Bazley's bounds for two anyons with statistics parameter 1/2 in a trap, with Lorentzian repulsion

Two anyons in a plane gain the phase exp(iπα), α = 1/2, on exchange, and their wavefunction vanishes at contact. They have H = ½(p₁² + p₂² + r₁² + r₂²) + V in oscillator units, with V = 10/(1 + r²) at distance r. E is the second level with relative angular momentum −2 + α and an unexcited centre of mass.

Bounds are rounded outwards (lower ones down, upper ones up). Gaps come from the printed numbers.

Write the state as f(r) times the free r^(3/2) exp(−r²/4). On f, H = 7/2 + K + V, and means ⟨…⟩ have the weight r⁴ exp(−r²/2). Here Krᵏ = k rᵏ − k(k + 3) rᵏ⁻², so Kr² = −10 + 2r² and Kr⁴ = −28r² + 4r⁴. ⟨Krᵏ⟩ = 0 gives ⟨r²⟩ = 5, ⟨r⁴⟩ = 35, ⟨r⁶⟩ = 315, ⟨r⁸⟩ = 3465 and ⟨r¹⁰⟩ = 45045.

K has eigenfunctions f₀ = 1, f₁ = 1 − (1/5)r² and f₂ = 1 − (2/5)r² + (1/35)r⁴, at 0, 2 and 4, and ⟨f₁²⟩ = ⟨1 − (2/5)r² + (1/25)r⁴⟩ = 1 − 2 + 7/5 = 2/5 and ⟨f₂²⟩ = ⟨1 − (4/5)r² + (38/175)r⁴ − (4/175)r⁶ + (1/1225)r⁸⟩ = 1 − 4 + 38/5 − 36/5 + 99/35 = 8/35. If P projects on the first n, Schwarz's inequality gives Bazley's V ≥ P(PV⁻¹P)⁻¹P. K plus this smaller operator is an n × n matrix with all other levels untouched, so its levels are lower bounds. V⁻¹ = (1 + r²)/10 needs
⟨f₀|1 + r²|f₀⟩ = ⟨1 + r²⟩ = 1 + 5 = 6
⟨f₀|1 + r²|f₁⟩ = ⟨1 + (4/5)r² − (1/5)r⁴⟩ = 1 + 4 − 7 = −2
⟨f₁|1 + r²|f₁⟩ = ⟨1 + (3/5)r² − (9/25)r⁴ + (1/25)r⁶⟩ = 1 + 3 − 63/5 + 63/5 = 4
⟨f₀|1 + r²|f₂⟩ = ⟨1 + (3/5)r² − (13/35)r⁴ + (1/35)r⁶⟩ = 1 + 3 − 13 + 9 = 0
⟨f₁|1 + r²|f₂⟩ = ⟨1 + (2/5)r² − (86/175)r⁴ + (18/175)r⁶ − (1/175)r⁸⟩ = 1 + 2 − 86/5 + 162/5 − 99/5 = −8/5
⟨f₂|1 + r²|f₂⟩ = ⟨1 + (1/5)r² − (102/175)r⁴ + (34/175)r⁶ − (27/1225)r⁸ + (1/1225)r¹⁰⟩ = 16/5.
Normalized, V⁻¹ ≈ [[0.6000, −0.3162, 0], [−0.3162, 1.000, −0.5292], [0, −0.5292, 1.400]], which is inverted before rounding.
For n = 2, inverting and adding K gives [[2.0000, 0.6325], [0.6325, 3.2000]], with second eigenvalue 2.6 + √(0.6² + 0.6325²) ≈ 3.472 < 4, so E − 7/2 ≥ 3.471.
For n = 3, inverting and adding K gives [[2.1053, 0.8322, 0.3145], [0.8322, 3.5789, 0.5968], [0.3145, 0.5968, 4.9398]], with second eigenvalue 3.612 < 6, so E − 7/2 ≥ 3.612.

Rayleigh–Ritz in the same functions gives upper bounds. Here are the bounds on E − 7/2, with gaps relative to V's shift of this level, about 1.62.
n | lower | upper | gap
2 | 3.471 | 4.322 | 53%
3 | 3.612 | 3.628 | 0.99%
4 | 3.6201 | 3.6234 | 0.20%
8 | 3.622437 | 3.622529 | 0.0057%
16 | 3.6225151 | 3.6225167 | 9.9×10⁻⁵%
32 | 3.6225165366 | 3.6225165451 | 5.2×10⁻⁷%
Inner projections and Rayleigh–Ritz on 12 powers of r, odd ones included (60 ms), give 3.62251654426 ≤ E − 7/2 ≤ 3.62251654475. Altogether 7.12251654426 ≤ E ≤ 7.12251654475.